Rydberg blockade on a 13-site patch of the kagome lattice, at detuning Δ = 2

13 atoms sit on a triangular grid of spacing 1 (dots are empty):
 1   2   3   .
   .   4   .
 5   6   7   8
   9   .  10
11  12  13   .
A radius of 2.3 blockades 48 pairs. No such pair may be doubly excited. In units of half the Rabi frequency, H = −Σ σˣᵢ − Δk on the allowed configurations, where k counts excited atoms and Δ = 2. Bound the lowest energy E₀.

Bounds, including those on Hψ/ψ, ⟨k⟩ and the cliques' levels, are rounded outwards (lower ones down, upper ones up). Widths come from the printed bounds.

Keeping the blockade only inside the cliques {1,2,3,4}, {5,6,9,11,12}, {7,8,10,13} enlarges the space, which can only lower the energy. Each clique is then a superatom whose drive grows as √size, with lowest level −(2 + √(4 + 4×5))/2 > −3.45 and −(2 + √(4 + 4×4))/2 > −3.237, so E₀ ≥ −3.45 − 2×3.237 = −9.924.

Off-diagonal elements are ≤ 0, so E₀ ≥ min Hψ/ψ for any ψ > 0 (Barta). The N(k) configurations with k excitations leave at most F(k) atoms free to be excited. Take ψ = 0.76ᵏ. Then Hψ/ψ (last column) is lowest for an excited set that leaves the most free:
k | N | such a set | its free atoms | F | −k/0.76 − 2k − 0.76F ≥
0 | 1 | {} | {1…13} | 13 | −9.88
1 | 13 | {1} | {7…13} | 7 | −8.64
2 | 30 | {1,8} | {9,11,12} | 3 | −8.92
3 | 12 | {1,7,11} | {} | 0 | −9.95
So this ψ gives E₀ ≥ −9.95. From above, ψ = 1.2ᵏ weights the rows by N×1.44ᵏ ≈ 1, 18.7, 62.2, 35.8. The unrounded weights give ⟨k⟩ ≥ 2.128, so E₀ ≤ −(2 + 2/1.2)⟨k⟩ ≤ −7.80.

Now let ψ be any function of k. Barta gives E₀ ≥ −9.22 if every ratio r(k) = ψ(k+1)/ψ(k) has F(k)r(k) ≤ 9.22 − 2k − k/r(k−1). Rounding each down:
  r(0) = 9.22/13 → 0.709
  r(1) = (9.22 − 2 − 1/0.709)/7 → 0.829
  r(2) = (9.22 − 4 − 2/0.829)/3 → 0.935
and finally 9.22 − 6 − 3/0.935 ≈ 0.011 ≥ 0. This is a tridiagonal eigenproblem with squared off-diagonals (k+1)F(k) = 13, 14, 9. Rayleigh's upper bound replaces F(k) by its mean (k+1)N(k+1)/N(k), giving 13, 2²×30/13 ≈ 9.23, 3²×12/30 ≈ 3.60.

Or each excited atom brings its own factor:
atoms | neighbours | factor | true occupation ≈
1 | 1: {2…6} | 0.92 | 0.39
11 | 11: {5,6,9,12,13} | 0.9 | 0.48
2 | 2: {1,3…7} | 0.92 | 0.27
3 | 3: {1,2,4,6,7,8} | 0.92 | 0.08
8 | 8: {3,4,6,7,10,13} | 0.96 | 0.47
10 | 10: {4,6,7,8,9,12,13} | 0.74 | 0.21
12 | 12: {5,6,7,9,10,11,13} | 0.7 | 0.12
13 | 13: {6…12} | 0.74 | 0.01
5 | 5: {1,2,4,6,7,9,11,12} | 0.9 | 0.03
9 | 9: {4,5,6,7,10,11,12,13} | 0.7 | 0.11
4 | 4: {1,2,3,5…10} | 0.24 | 0.01
7 | 7: {2…6,8,9,10,12,13} | 0.74 | 0.05
6 | 6: {1…5,7…13} | 0.13 | 0.001
Of the 56 configurations, none is worse than the first of these three:
  {6} excited, none free: −2 − 1/0.13 ≥ −9.693
  {4,12} excited, none free: −4 − 1/0.24 − 1/0.7 ≥ −9.596
  {2,8,12} excited, none free: −6 − 1/0.92 − 1/0.96 − 1/0.7 ≥ −9.558
So E₀ ≥ −9.693, against −9.95 with one factor.

Barta's and Rayleigh's bounds, each optimized separately, with parameters counted after symmetry and widths relative to the 2.4133 that driving provably gains below −6:
  ψ(k), from the two tridiagonal eigenvalues (3 parameters): [−9.2135, −7.9639], 52%
  a factor per excited atom (13 parameters): [−9.5420, −8.3355], 50%
  × a function of k (15 parameters): [−9.0022, −8.3489], 27%
  × a factor per free atom (27 parameters): [−8.5039, −8.4098], 3.9%
  × pair factors at distance 2 in the blockade graph (47 parameters): [−8.4360, −8.4130], 0.95%
  eigenvector (all 56 configurations): [−8.4134, −8.4133]

Eigenvectors also give E₀ ≥ −7.8704 at Δ = 1.75 and −8.983 at 2.25. By concavity in Δ, the ground state's ⟨k⟩ lies between 4(8.4133 − 7.8704) = 2.1716 and 4(8.983 − 8.4133) = 2.2788. So a measurement finds one of the 12 maximum independent sets with probability ≥ ⟨k⟩ − 2 ≥ 0.1716 (numerically 0.42).